The saturation field of the Hubbard model with exchange on a two-dimensional net with triangles, hexagons and three sites per cell

Spin-½ electrons move on an infinite two-dimensional lattice with sites A, B and C in each cell. Each cell's bonds, with the far end's cell offset in brackets, are of five types:
  α: A–B, C–A(1,1)
  β: A–C, B–A(1,1)
  γ: B–C
  δ: B–C(1,0)
  ζ: C–B(1,1)
Coordination numbers are 4 for A, and 5 for B and C.

  H = Σ_bonds [−t T_ij + J S_i·S_j] + Σ_sites U d_i,

with T_ij = Σ_σ (c†_iσ c_jσ + h.c.), n_i = n_i↑ + n_i↓, d_i = n_i↑ n_i↓ and S_i the spin at i. Here t = 1, J = −1 and U = 5. There is n = 1 electron per site. A field adds −ω times the total Sᶻ. What is the least ω = ω_c at which the state with all spins up is a ground state?

Bounds are rounded outwards (lower ones down, upper ones up), and Lanczos's values of Δ up. Percentages come from the printed bounds.

A lower bound on ω_c. The polarized state cannot hop, and is an eigenstate of H with energy −7/12 per site. If one flipped spin changes H by Δ, a dilute gas of them wins for ω < −Δ. Apply S⁻_B − S⁻_C, summed over the cells R with phase exp(ik·R) at k = (0, 0). Lanczos's recursion from this state has the diagonal elements 4, 7.1875, ≈7.2873, ≈7.5576, ≈7.3605 and squared couplings 16, 4483/256, ≈16.740, ≈13.018. Numbers marked ≈ are rounded from exact fractions, which the later steps use. Two vectors give Δ = 179/32 − √(2601/1024 + 16) ≤ 1.2880, and further ones 0.3225, −0.0934 and −0.2440.
A larger basis has every configuration, up to translation, that H reaches in a few steps from a flip within one site. With 159 of them, the lowest Δ is about −0.316 at k = (0, 0), −0.096 at (0, π/2), 0.351 at (0, π), −0.321 at (π/6, −π/3), −0.175 at (2π/3, −2π/3), 0.318 at (π, 0), −0.068 at (π, π/2) and −0.120 at (π, π). At k = (π/6, −π/3), the best of 144 values scanned, the proved bounds are:
steps | configurations | ω_c is at least
1 | 17 | −0.0386
2 | 45 | −0.0358
3 | 97 | 0.1925
4 | 159 | 0.3213
6 | 343 | 0.4155
9 | 757 | 0.4460
The flip can also fall apart. A hole at k = (π/6, −π/3) changes H by at most −1.8024, and a distant down electron at k = (0, 0) by at most 1.4801, so ω_c ≥ 0.3223, which is no better.

An upper bound. Spread the terms of one cell of H − ωSᶻ − μ Σ n_i over equivalent places in a cluster operator h, or in several (I, II, …). The whole is then a positive sum of symmetric copies of these, so if all spins up is lowest in each, it is an exact ground state. The table has the least ω for which this was proved, with each type of term's total shared equally and with the shares optimized. In equal sharing, each of several clusters counts once for every symmetric copy that it has per cell. The equivalent sites are B ~ C. Sites are named by position, so B10 is site B of cell (1,0).
row | sites | bonds | equal weights | optimized | excess over 0.446 | seconds
(a) | A00 B00 C00; B00 C10 B21 | 1α 1β 1γ; 1δ 1ζ | 2.978 | 2.364 | 430% | 0.1
(b) | B00 C00 A11 B11; A00 B00 C00 C10 | 2α 1β 1γ 1ζ; 1α 1β 1γ 1δ | 2.467 | 1.820 | 308% | 0.3
(c) | B00 C00 C10 A11 B11 | 2α 1β 1γ 1δ 1ζ | 2.535 | 1.607 | 260% | 0.4
(d) | B00 B10 C10 A21 B21 | 2α 1β 1γ 1δ 1ζ | 2.391 | 1.591 | 257% | 0.4
(e) | A00 B00 C00 C10 A11 B11 | 3α 2β 1γ 1δ 1ζ | 2.090 | 1.446 | 224% | 1
(f) | B00 A10 B10 C10 A21 B21 | 3α 2β 1γ 1δ 1ζ | 2.166 | 1.414 | 217% | 1
(g) | B00 C00 A11 B11 C11 C21 A22 | 3α 3β 2γ 1δ 1ζ | 2.356 | 1.286 | 188% | 3

Row (g) is best, and equal weights reach only 2.09. Result: 0.446 ≤ ω_c ≤ 1.286. So no larger complex can lie more than 0.84 per flip below the best of the trial states. The upper bound comes from row (g), by a separate certificate that is not shown.